Zero-point energy of HBaBr with the exact kinetic energy

In HBaBr, let ρ₁ and ρ₂ be the vectors from the central Ba to H and Br, in units of 2.266 and 2.918 Å, and θ the angle between them. Put uᵢ = 1/|ρᵢ|, zᵢ = 1 − uᵢ and d = cos θ + 0.477. With the commonest isotopes and the centre of mass removed, in cm⁻¹,

H = −3.258∇₁² − 0.02509∇₂² − (0.1543∇₁ + 0.1198∇₂)² + V₁ + V₂ + (3.258u₁² + 0.02509u₂²)(1810d² − 740d³) + W,
V₁ = 102000z₁² − 12000z₁³ + 10000z₁⁶,
V₂ = 209000z₂² − 345000z₂³ + 30000000z₂⁶,
W = 21000z₁z₂ + 8700z₁u₁d + 11000z₂u₁d.

The potential was fitted to B3LYP/def2-TZVPP gradients near equilibrium, except for the sixth powers, which were added to keep each Vᵢ above most of its quadratic term. The bend had its last coefficient reduced in size, to leave it one minimum. The rounded numbers define H. Bound the lowest of its levels E₀ ≤ E₁ ≤ … with zero angular momentum. All claims are about this model, not about experiment.

Bounds, including any figure marked "at least", are rounded outwards (lower ones down, upper ones up), and the coefficients of inequalities in the safe direction. Gaps and percentages come from the printed bounds.

Three steps lead to a solvable operator below H. The term with the sum of gradients is the central Ba atom's kinetic energy, which is nonnegative and is dropped. By Sturm's theorem V₁ ≥ 95000z₁² and V₂ ≥ 172000z₂². And completing squares, 21000z₁z₂ ≥ −2680z₁² − 41200z₂², 8700z₁u₁d ≥ −21600z₁² − 270·3.258u₁²d² and 11000z₂u₁d ≥ −34400z₂² − 270·3.258u₁²d²; the bend on the other bond is lowered by the same 540d², to match.

At zero angular momentum ψ depends only on the lengths ρᵢ and on c = cos θ, and on ρ₁ρ₂ψ each −∇ᵢ² acts as −∂²/∂ρᵢ² + uᵢ²L², with L² = −∂_c(1 − c²)∂_c. What is left therefore separates, since both bonds see the same angular operator L² + 1270d² − 740d³. Its lowest levels λ are at least 30.22 and 90.73, as found in Legendre polynomials with the potential among high degrees replaced by its minimum.

Each bond is then a Kratzer problem k(−∂²/∂ρ² + λu²) + Dz², with levels D(1 − g/n²) for g = D/k and n = v + ½ + √(g + λ + ¼), v = 0, 1, …. For Ba–H, k = 3.258 and D = 95000 − 2680 − 21600 = 70720, so g ≈ 21706.6 and the lowest has n − √g ≈ 0.603370 and an energy of at least 575.7. For Ba–Br, k = 0.02509 and D = 172000 − 41200 − 34400 = 96400, so g ≈ 3842170 and the lowest has n − √g ≈ 0.507772 and an energy of at least 49.92. Adding the two bonds' energies at the same λ, for quanta (v₁, v₂, angular), gives E₀ ≥ 625.62 from (0, 0, 0), E₁ ≥ 723.83 from (0, 1, 0), E₂ ≥ 821.2 from (0, 0, 1) and E₃ ≥ 821.89 from (0, 2, 0) (100 ms).

That bound on E₀ is 159 under the best upper bound below, or 20% of E₀. In the best trial state below (uncertified), the central atom's kinetic energy accounts for 20 of it, the lowered stretching curves for 28 and the cross terms for 100; the other 11 is gained by relaxing the state.

Temple's inequality needs a bound on E₁ above E₀ ≈ 784.4, and 723.83 is below it. Call the separable operator H₀. The levels of H₀ + t(H − H₀) rise with t, so a lower bound at one t holds at all larger t, and for H. If at some t a level's Ritz value is under the known bound on the next, Lehmann's method bounds that level and all lower ones from below. Starting from the separable state (0, 1, 1), with 520 functions (30 s):

t | known | Ritz value of the level beneath, at this t | new bounds
0.26 | E₄ ≥ 919.4 | 908.4 | E₃ ≥ 908.1
0.38 | E₃ ≥ 908.1 | 901.6 | E₂ ≥ 895.2
0.7 | E₂ ≥ 895.2 | 892.2 | E₁ ≥ 891.3

Now take ρ₁^176.3 exp(−176ρ₁) ρ₂^2303.2 exp(−2302ρ₂) (1 − cos θ)^27(1 + cos θ)^10 times a polynomial in ρ₁, ρ₂ and cos θ. All integrals are rational multiples of its norm (4.1 s). The Ritz energy ε is an upper bound, and with E₁ ≥ 891.3 and the variance σ², Temple's lower bound is ε − σ²/(891.3 − ε), provided that the denominator is positive.

degree | functions | ε | σ² | Temple's bound | gap/E₀
0 | 1 | 793.6 | 4304 | 749.4 | 5.6%
2 | 10 | 785.4 | 671.5 | 778.9 | 0.83%
4 | 35 | 784.6 | 162.2 | 783.0 | 0.20%
6 | 84 | 784.39 | 49.14 | 783.93 | 0.059%
8 | 165 | 784.37 | 17.43 | 784.19 | 0.023%
10 | 286 | 784.355 | 6.877 | 784.289 | 0.0084%

So 784.289 ≤ E₀ ≤ 784.355 for HBaBr. The harmonic frequencies of this H are 1158.01, 249.13 and 174.91, and half their sum, 791.025, is too high by at least 6.6. The best state has ⟨z₁⟩ = 0.00742, ⟨z₂⟩ = 0.000730 and ⟨d⟩ = −0.0050, uncertified.

Gaps and ratios use the printed bounds unless stated. Intermediate decimals and uncertified values are each rounded from full precision, but the half sum and the gain from relaxing use the printed ones. The final lower bound is the row of degree 10.